A ground-state bootstrap for a spin-½ chain with XZ and X terms

Each site n ∈ ℤ has a spin ½, with Pauli matrices Xₙ, Yₙ, Zₙ, and

H = Σₙ [XₙZₙ₊₁ + 0.25 Xₙ].

Without a trial state, bound ⟨XₙXₙ₊₂⟩ and the energy per site, e, in every translation-invariant ground state.

Bounds are rounded outwards (lower ones down, upper ones up). Widths and percentages come from the printed bounds.

A ground state is stationary and no local operator A can lower its energy, so ⟨[H, A]⟩ = 0 and ⟨A†[H, A]⟩ ≥ 0. Here

[H, Xₙ] = 2i(Xₙ₋₁Yₙ),
[H, Yₙ] = 2i(0.25Zₙ − Xₙ₋₁Xₙ + ZₙZₙ₊₁),
[H, Zₙ] = 2i(−0.25Yₙ − YₙZₙ₊₁).

A semidefinite program over locally translation-invariant density matrices on three spins gives only ⟨XₙXₙ₊₂⟩ ≥ −1. Each line adds one equation, or the real part of one inequality, rescaled and with its strings translated to the origin. It was picked for its gain and brevity, from up to 12 violated ones tried at that step. Its value at the previous optimum and the program's new bound follow.
- A = 2X₁ + 2iY₁X₂ + Z₁X₂: ⟨5X₁ + 32X₁Z₂ − 2Z₁X₂ − 32X₁X₃ − 8X₁X₂X₃⟩ ≤ −4 (was 32.00), and now ⟨XₙXₙ₊₂⟩ ≥ −0.633.
- A = Y₁X₂ − 3iZ₁X₂: ⟨5X₁ + 2X₁Z₂⟩ ≤ −3 (was −1.79), and now ⟨XₙXₙ₊₂⟩ ≥ −0.258.
- A = Y₁Z₂: ⟨4Z₁ − Y₁Y₂ + Z₁Z₂ − 4X₁X₂Z₃ − 4Y₁Y₂Z₃⟩ = 0 (was −1.77), and now ⟨XₙXₙ₊₂⟩ ≥ −0.238.
- A = Y₁X₂: ⟨Z₁X₂ − 4X₁X₂X₃⟩ = 0 (was −0.75), and now ⟨XₙXₙ₊₂⟩ ≥ −0.226.

Starting afresh from ⟨XₙXₙ₊₂⟩ ≤ 1:
- A = X₁ − iY₁X₂: ⟨X₁ + 8X₁Z₂ + 8X₁X₃⟩ ≤ 0 (was 8.00), and now ⟨XₙXₙ₊₂⟩ ≤ 0.706.
- A = Y₁X₂: ⟨Z₁X₂ − 4X₁X₂X₃⟩ = 0 (was 0.87), and now ⟨XₙXₙ₊₂⟩ ≤ 0.695.
- A = X₁ − iY₁X₂ − Z₁X₂: ⟨2X₁ + 8X₁Z₂ + Z₁X₂ + 8X₁X₃ + 4X₁X₂X₃⟩ ≤ −2 (was −1.68), and now ⟨XₙXₙ₊₂⟩ ≤ 0.677.
- A = X₁Y₂: ⟨4X₁ − X₁Z₂ − 4X₁Y₂Y₃ − 4X₁Z₂Z₃⟩ = 0 (was 1.60), and now ⟨XₙXₙ₊₂⟩ ≤ 0.658.

Starting afresh from e ≤ 0.802:
- A = X₁Y₂ − 2iY₁Y₂ − 2Y₁Z₂: ⟨33X₁ + 36Z₁ + 8X₁X₂ + 92X₁Z₂ + 16Y₁Y₂ + 4Z₁X₂ + 16X₁X₃ + 16Z₁Z₃ + 32X₁Z₂X₃ + 16Z₁X₂Z₃⟩ ≤ −8 (was 159.88), and now e ≤ 0.440.
- A = 2Y₁ + iZ₂ − 2iZ₁Z₂: ⟨13X₁ + 68X₁Z₂ − 2Y₁Y₂ − 4Z₁X₂ − 2Z₁Z₂ + 8X₁X₂Z₃ − 8Y₁Y₂Z₃ − 16Z₁X₂Z₃⟩ ≤ −32 (was 41.06), and now e ≤ −0.205.
- A = Y₁ − iZ₂ − iZ₁Z₂: ⟨4X₁ + 6Z₁ + 20X₁Z₂ + Y₁Y₂ + 2Z₁X₂ + Z₁Z₂ − 4X₁X₂Z₃ + 4Y₁Y₂Z₃ + 8Z₁X₂Z₃⟩ ≤ −8 (was 2.84), and now e ≤ −0.321.

The state may be averaged over complex conjugation and over the Pauli strings that commute with H, which settles many equations. With the remaining ones that fit the window (for single strings A within it), and the inequalities of all A on k adjacent spins, the bounds are as follows. Widths are those of e, relative to the estimate |e| ≈ 0.77561 from the trial state below.

spins | k | equations | ⟨XₙXₙ₊₂⟩ | e | width / |e| | time
3 | 2 | 7 | 0.067 to 0.598 | −0.793 to −0.685 | 14% | 0.09 s
4 | 3 | 28 | 0.470 to 0.526 | −0.793 to −0.771 | 2.8% | 0.4 s
5 | 3 | 121 | 0.470 to 0.494 | −0.77798 to −0.7714 | 0.85% | 1 s
6 | 3 | 496 | 0.478 to 0.494 | −0.77798 to −0.7734 | 0.59% | 32 s

A matrix-product state of bond dimension 32 has ⟨XₙXₙ₊₂⟩ = 0.4849 and proves e ≤ −0.77561. On five spins:

conditions | ⟨XₙXₙ₊₂⟩
equations only | −0.583 to 0.567
equations, k = 1 | −0.575 to 0.562
equations, k = 2 | 0.151 to 0.501
equations, k = 3 | 0.470 to 0.494
e ≤ −0.77561 only | 0.441 to 0.559
equations, k = 3, e ≤ −0.77561 | 0.481 to 0.494

The interval from commutators, of width 0.024, is 4.9 times narrower than the one from the trial energy, of width 0.118. On five spins positivity alone gives e ≥ −0.77982, and commutators raise that to −0.77798, closing about 44% of its gap to −0.77561. Without a trial state, the best bounds are 0.478 ≤ ⟨XₙXₙ₊₂⟩ ≤ 0.494 and −0.77798 ≤ e ≤ −0.7734. They come from the first table's row for six spins. The programs' certificates are not printed.